Quantum Max Cut on a graph with 9 vertices and 14 edges, with weights

On 9 qubits, hᵢⱼ = (1 − SWAPᵢⱼ)/2 projects on a singlet. Bound the top eigenvalue λ of Σ w hᵢⱼ over the 14 edges:
w = 3 on 3–9, 6–9
w = 2 on 1–9, 2–3, 2–4, 2–7, 3–4, 5–6, 5–7, 6–7, 8–9
w = 1 on 1–2, 4–5, 7–8

Bounds are rounded outwards (lower ones down, upper ones up). Percentages come from the printed bounds, and the share of λ that the matching achieves is rounded down.

Any state's score bounds λ from below. A maximum cut, {1,3,4,6,7,8} | {2,5,9}, misses 3–4, 6–7, 7–8, and scores 22/2 as a product state. Singlets on the matching 1–2, 3–4, 5–7, 6–9 leave 1/4 on the other edges, and score 8 + 19/4 = 12.75.

From above, a star of d edges has Σh ≤ (d+1)/2, so the positive parts of 2⟨h⟩ − 1 form a fractional matching. Its dual, yᵢ + yⱼ ≥ w with y = 2 on {9} and 1 on {2…7} (0 elsewhere), gives λ ≤ (27 + 8)/2 = 17.5.

Squares of Hermitian operators are nonnegative, and expand by h² = h and {hᵢⱼ, hᵢₖ} = (hᵢⱼ + hᵢₖ − hⱼₖ)/2. Images are under (1 8)(2 7)(3 6)(4 5).
  (10 − 6(h₁₂ + h₂₇) − 2h₂₃ − h₂₄)² = 100 − 57(h₁₂ + h₂₇) − 23h₂₃ − 12h₂₄ − 6(h₁₃ + h₃₇) − 3(h₁₄ + h₄₇) − 18h₁₇ − h₃₄, weight 5, 2 images
  (3 − h₂₄ − 2(h₃₄ + h₄₅))² = 9 − 3h₂₄ − 5(h₃₄ + h₄₅) − (h₂₃ + h₂₅) − 2h₃₅, weight 28, 2 images
  (10 − 3(h₁₉ + h₈₉) − 5(h₃₉ + h₆₉))² = 100 − 31.5(h₁₉ + h₈₉) − 47.5(h₃₉ + h₆₉) − 7.5(h₁₃ + h₁₆ + h₃₈ + h₆₈) − 4.5h₁₈ − 12.5h₃₆, weight 18
  (3 − 2(h₂₃ + h₂₄ + h₃₄))² = 9 − 6(h₂₃ + h₂₄ + h₃₄), weight 71, 2 images
The weighted sum is ≥ 0, with constant 2×5×100 + 2×28×9 + 18×100 + 2×71×9 = 4582. Dropping non-edges, each coefficient of −h should reach 285w:
  1–2, 7–8: 5×57 = 285
  1–9, 8–9: 18×31.5 = 567, short by 3 each
  2–3, 6–7: 5×23 + 28×1 + 71×6 = 569, short by 1 each
  2–4, 5–7: 5×12 + 28×3 + 71×6 = 570
  2–7: 2×5×57 = 570
  3–4, 5–6: 5×1 + 28×5 + 71×6 = 571
  3–9, 6–9: 18×47.5 = 855
  4–5: 2×28×5 = 280, short by 5
Since h ≤ 1, λ ≤ (4582 + 13)/285 < 16.1229.

Diagonalization certifies 14.57605 ≤ λ ≤ 14.57606. Measured from the lower end, the stars are 20% off and these squares 11%. At level k of a hierarchy, a semidefinite program finds the best sum of squares of degree-k polynomials in Paulis or swaps:
  Pauli level 1 (20 moments): λ ≤ 21.1105, 45% off
  swap level 1 (218 moments): λ ≤ 15.0370, 3.2% off
  Pauli level 2 (218 moments, 0.1 s): λ ≤ 14.7724, 1.3% off
  swap level 1 plus products of two edges (695 moments, 0.8 s): λ ≤ 14.57606, <0.001% off

Uncertified ⟨h⟩ at swap level 1 (in brackets, the top eigenstate), for one edge of each symmetry class: 0.59 (0.58) on 1–2, 0.53 (0.53) on 1–9, 0.46 (0.37) on 2–3, 0.49 (0.54) on 2–4, 0.63 (0.58) on 2–7, 0.51 (0.52) on 3–4, 0.66 (0.66) on 3–9, 0.70 (0.45) on 4–5. The relaxation puts 7.523 on the 21 pairs within {2…7,9}, where a total spin ≥ 1/2 allows (7 − 1)(7 + 3)/8 = 7.5. That constraint alone gains almost nothing.

Total spin 9/2 scores 0. For each lower total spin S, the top eigenvalue, and its bound from swap level 1 with ⟨hS²⟩ = S(S+1)⟨h⟩ imposed:
  S = 7/2, irrep [8,1], dimension 9 − 1 = 8: x/2 ≈ 6.893, where x³ − 23x² + 144x − 234 = 0; bound 6.893
  S = 5/2, irrep [7,2], dimension 36 − 9 = 27: 11.663; bound 11.801
  S = 3/2, irrep [6,3], dimension 84 − 36 = 48: 14.275; bound 14.451
  S = 1/2, irrep [5,4], dimension 126 − 84 = 42: 14.576; bound 14.951
Only S = 1/2 has a bound reaching λ.

By the printed squares alone, the matching achieves 12.75/16.1229 ≥ 79.0% of λ.